Glauber dynamics of the Ising antiferromagnet in a field on the body-centred cubic lattice

Every site of the body-centred cubic lattice (each site has 8 neighbours) has a spin + or −. A configuration's weight has a factor 4/5 per bond with equal spins and 5 per +. At rate 1 each site is redrawn given the rest. Bound the generator's least nonzero decay rate Δ, for all large periodic systems whose sides are multiples of 6 cells.

All bounds and ranges are rounded outwards (lower limits down, upper ones up). The percentage width comes from the printed bounds.

Dobrushin's bound. A one-site difference between two coupled copies heals at rate 1. It spreads to a neighbour no faster than its influence, the total variation by which it changes that neighbour's law. So Δ ≥ 1 − Σ influence. Throughout, outside neighbours are treated as independent, even if shared or adjacent, which only adds cases. A site's law, as one neighbour (the partner) changes, with one row for each value of its odds:
other neighbours | odds +:− without the partner | P(+) if the partner is +, − | influence (decimals rounded up)
+++++++ | 16384:15625 | 65536/143661, 4096/7221 | 0.1111
++++++− | 1024:625 | 4096/7221, 256/381 | 0.1047
+++++−− | 64:25 | 256/381, 16/21 | 80/889
++++−−− | 4:1 | 16/21, 5/6 | 1/14
+++−−−− | 25:4 | 5/6, 125/141 | 5/94
++−−−−− | 625:64 | 125/141, 3125/3381 | 0.0378
+−−−−−− | 15625:1024 | 3125/3381, 78125/82221 | 0.0260
−−−−−−− | 390625:16384 | 78125/82221, 1953125/2018661 | 0.0174
With the largest influences rounded up, 1 − (8·0.1111) gives Δ ≥ 0.1112.

Pairs. Minus the generator is a sum H of projectors hₓ = 1 − (conditional average over site x), which commute unless adjacent, so H² ≥ H + Σ{h,h′} over bonds. Also {h,h′} ≥ −c(h + h′), with c the two sites' maximal correlation given the rest. The largest distinct values:
their odds without each other | joint weights | c²
16384:15625, 16384:15625 | [[268435456,320000000], [320000000,244140625]] | 0.01233
So the largest c equals the largest influence, and this gains nothing on Dobrushin.

The coefficient of h may depend on the other sites, which h leaves alone. An exact check shows {h,h′} + ah + a′h′ ≥ 0 with these a, listed by the site's odds without its partner, for partner +, −:
16384:15625 → 0.09, 0.135; 390625:16384 → 0.016, 0.084; 1024:625 → 0.083, 0.143; 15625:1024 → 0.022, 0.1; 64:25 → 0.072, 0.143; 625:64 → 0.032, 0.112; 4:1 → 0.058, 0.135; 25:4 → 0.044, 0.124
Over its bonds, a site's a add up, in some of the tightest cases, to 8·0.09 = 0.72 amid ++++++++; 0.135 + 7·0.083 = 0.716 amid +++++++−; 2·0.143 + 6·0.072 = 0.718 amid ++++++−−; 3·0.143 + 5·0.058 = 0.719 amid +++++−−−; 4·0.135 + 4·0.044 = 0.716 amid ++++−−−−; 3·0.032 + 5·0.124 = 0.716 amid +++−−−−−; 2·0.022 + 6·0.112 = 0.716 amid ++−−−−−−. The largest possible sum is 0.72, so Δ ≥ 0.28.

Clusters. A semidefinite program shares the products in H² among the bonds and the connected sets of k sites, so that each set's Σb{h,h′} + Σah is ≥ 0 for every boundary. Then Δ ≥ 1 − Σa, summed over the sets that contain a site.
k | shapes | boundary cases | Δ ≥ (each a constant) | Δ ≥ (each a depends on the neighbours) | unknowns in the latter | seconds
2 | 1 | 36 | 0.1116 | 0.286 | 16 | 0.06
3 | 1 | 288 | 0.124 | 0.294 | 55 | 0.8
4 | 3 | 2758 | 0.145 | 0.296 | 129 | 44
Without the positive products of non-neighbours, k = 4 gives 0.293.

Upper bound. Δ ≤ ⟨H²⟩/⟨H⟩ for any test function. Take Σεₓuₓ, with u = 1, −1 on +, − and ε alternating in sign. With dₓ = hₓuₓ, the ratio is 1 + 2Σ_bonds Re(ε*ε′)⟨dd′⟩/Σ_sites |ε|²⟨d²⟩. Each average lies between its extremes over all boundary conditions of a surrounding patch:
patch | ⟨d²⟩ | ⟨dd′⟩ | Δ ≤
16 sites (0.07 s) | 0.573 to 0.966 | 0.045 to 0.101 | 0.628
20 sites (1 s) | 0.58 to 0.953 | 0.0464 to 0.0971 | 0.611
Per cell, the last is 1 + (−8·0.0464)/(0.953). So 0.296 ≤ Δ ≤ 0.611, a width of 52% of the upper bound.